An electron in a fourfold-symmetric island with 5 facets

In nm, the crystal is cut out by z ≥ 0 and x + y + 3z ≤ 10, with their images under x → −x, y → −y and x ↔ y. Bound the lowest eigenvalue λ of the continuum −∇² with hard walls, and the confinement energy 38.1λ/m meV for an effective mass of m = 0.04 electron masses.

Bounds are rounded outwards (lower ones down, upper ones up). Gaps, percentages and energies in meV come from the printed bounds.

facet | copies | corners | area | distance from (0, 0, 3/2) | copies×area/distance
z = 0 | 1 | (0, −10, 0), (10, 0, 0), (0, 10, 0), (−10, 0, 0) | 200 | 3/2 | 400/3
x + y + 3z = 10 | 4 | (0, 0, 10/3), (10, 0, 0), (0, 10, 0) | 50√11/3 | √11/2 | 400/3

The volume is 100 + 1100/9 = 2000/9, and a ball of that volume has a lower level (Faber–Krahn), so λ ≥ 0.6990. A trial state that is constant on scaled copies of the surface gives λ ≤ π²Σ(area/distance)/(3×volume) ≈ π²×266.67/(3×222.22), at most 3.948.

The section at height z has the area S = 200 − 120z + 18z² for 0 ≤ z ≤ 10/3. By Faber–Krahn in the plane it costs at least V = (2.4048255…)²π/S, so the lowest level of −f″ + Vf is a lower bound. With each slab's least V, integrate −f″ + Vf = 1.36f downwards from f(10/3) = 0:

down to z | largest S | V ≥ | −f′/f
3.2 | 0.3200 | 56.7 | 9.81
3 | 2.000 | 9.08 | 4.03
2.8 | 5.120 | 3.54 | 2.50
2.6 | 9.680 | 1.87 | 1.74
2.4 | 15.68 | 1.15 | 1.26
2.2 | 23.12 | 0.785 | 0.910
2 | 32.00 | 0.567 | 0.634
1.8 | 42.32 | 0.429 | 0.394
1.6 | 54.08 | 0.335 | 0.173
1.4 | 67.28 | 0.270 | −0.047
1.2 | 81.92 | 0.221 | −0.281
1 | 98.00 | 0.185 | −0.551
0.8 | 115.5 | 0.157 | −0.896
0.6 | 134.5 | 0.135 | −1.40
0.4 | 154.9 | 0.117 | −2.31
0.2 | 176.7 | 0.102 | −4.84
0 | 200.0 | 0.0908 | −352

With no node, λ ≥ 1.36. Among states even under x → −x and y → −y, Liu's Crouzeix–Raviart bound (16683 faces) puts the first two levels above 1.55 and 2.45. Given the second, Lehmann–Goerisch turns each Ritz upper bound into a lower one, here with polynomials on 76 tetrahedra:

degree | functions | lower | upper | gap/upper | time
2 | 106 | 1.60 | 1.95 | 18% | 20 ms
3 | 352 | 1.836 | 1.864 | 1.5% | 50 ms
4 | 828 | 1.8540 | 1.8574 | 0.18% | 0.1 s
6 | 2774 | 1.85630 | 1.85685 | 0.030% | 0.5 s

With 1.85630 ≤ λ ≤ 1.85685, the energy is 1768.12 to 1768.65 meV, of which Faber–Krahn proves 38% and the slices 73%. The lowest level that is odd under x → −x lies in [2.638, 2.662], by the same method, so it is 744 to 768 meV higher.